Temple's inequality for a Morse-like well

(a) A particle on the line has H = −d²/dx² + V with V = 9e^(−3x) − 6e^(−x) (ħ²/2m = 1). E₀ is its lowest energy. Enclose E₀ from the mean and variance of H in simple states, with a proved bound on the next level.
(b) As in (a), with V = 9e^(−3x) − 10e^(−x).

Bounds are rounded outwards (lower ones down, upper ones up), and energy variances are rounded up. Gaps and percentages come from the rounded numbers as printed.

(a) Put y = e^(−x) > 0, so that y′ = −y and V = 9y³ − 6y.

Let E₁ be the bottom of the rest of the spectrum. The Morse potential V₀ = 9y² − 9y has levels eₙ = −(1 − n)² for n < 1, and a continuum from 0. Since
  V − V₀ = 9y³ − 9y² + 3y = 9y(y − 1/2)² + 3y/4 ≥ 0
min–max gives E₁ ≥ 0.

If E₁ ≥ ρ, then (H − E₀)(H − ρ) ≥ 0, so a state of mean energy η < ρ and variance σ² gives Temple's bounds η − σ²/(ρ − η) ≤ E₀ ≤ η. Take ρ = 0.

For ψ = φ = y e^(−15y/4), (H + 1)ψ = (9y³ − 225y²/16 + 21y/4)φ. Averaging over the normalized φ², ⟨yⁿ⁺¹⟩/⟨yⁿ⟩ = 2(n + 2)/15, so ⟨y⟩ = 4/15, ⟨y²⟩ = 8/75, ⟨y³⟩ = 64/1125, ⟨y⁴⟩ = 128/3375, ⟨y⁵⟩ = 512/16875 and ⟨y⁶⟩ = 7168/253125. Then
  (ψ, (H + 1)ψ) = ⟨9y³ − 225y²/16 + 21y/4⟩ = 64/125 − 3/2 + 7/5 = 103/250
  ‖(H + 1)ψ‖² = ⟨81y⁶ − 2025y⁵/8 + 74817y⁴/256 − 4725y³/32 + 441y²/16⟩ = 7168/3125 − 192/25 + 2771/250 − 42/5 + 147/50 = 743/3125
so η = −1 + 103/250 = −147/250 and σ² = 743/3125 − (103/250)² < 0.0681. Thus E₀ ≥ −147/250 − 0.0681/(147/250) > −0.704.

So −0.704 ≤ E₀ ≤ −0.588, a gap of 19% of the binding energy. Numerically (uncertified) E₀ ≈ −0.5968. On the same scale the lower bound misses it by 18%, and the upper by 1.5%. By Eckart's inequality this state has a squared overlap of at least (ρ − η)/(ρ − E₀) ≥ (147/250)/(0.704) ≥ 0.83 with the true one.

(b) Put y = e^(−x) > 0, so that y′ = −y and V = 9y³ − 10y.

The Morse potential V₀ = 49y²/4 − 14y has levels eₙ = −(3/2 − n)² for n < 3/2, and a continuum from 0. Since
  V − V₀ + 1/8 = 9y³ − 49y²/4 + 4y + 1/8 = 9y(y − 7/10)² + (7/20)(y − 41/70)² + 69/14000 ≥ 0
min–max gives E₁ ≥ −1/4 − 1/8 = −3/8.

Take ρ = −3/8.

For ψ = φ = y² e^(−9y/2), (H + 4)ψ = (9y³ − 81y²/4 + 25y/2)φ. Averaging over the normalized φ², ⟨yⁿ⁺¹⟩/⟨yⁿ⟩ = (n + 4)/9, so ⟨y⟩ = 4/9, ⟨y²⟩ = 20/81, ⟨y³⟩ = 40/243, ⟨y⁴⟩ = 280/2187, ⟨y⁵⟩ = 2240/19683 and ⟨y⁶⟩ = 2240/19683. Then
  (ψ, (H + 4)ψ) = ⟨9y³ − 81y²/4 + 25y/2⟩ = 40/27 − 5 + 50/9 = 55/27
  ‖(H + 4)ψ‖² = ⟨81y⁶ − 729y⁵/2 + 10161y⁴/16 − 2025y³/4 + 625y²/4⟩ = 2240/243 − 1120/27 + 39515/486 − 250/3 + 3125/81 = 695/162
so η = −4 + 55/27 = −53/27 and σ² = 695/162 − (55/27)² = 205/1458. Thus E₀ ≥ −53/27 − (205/1458)/(−3/8 + 53/27) = −2111/1029 > −2.052.

So −2.052 ≤ E₀ ≤ −1.962, a gap of 4.5% of the binding energy. Numerically (uncertified) E₀ ≈ −1.9884. On the same scale the lower bound misses it by 3.2%, and the upper by 1.3%. With the numerical E₁ ≈ −0.09284 for ρ, this state would give about −2.0381 (uncertified).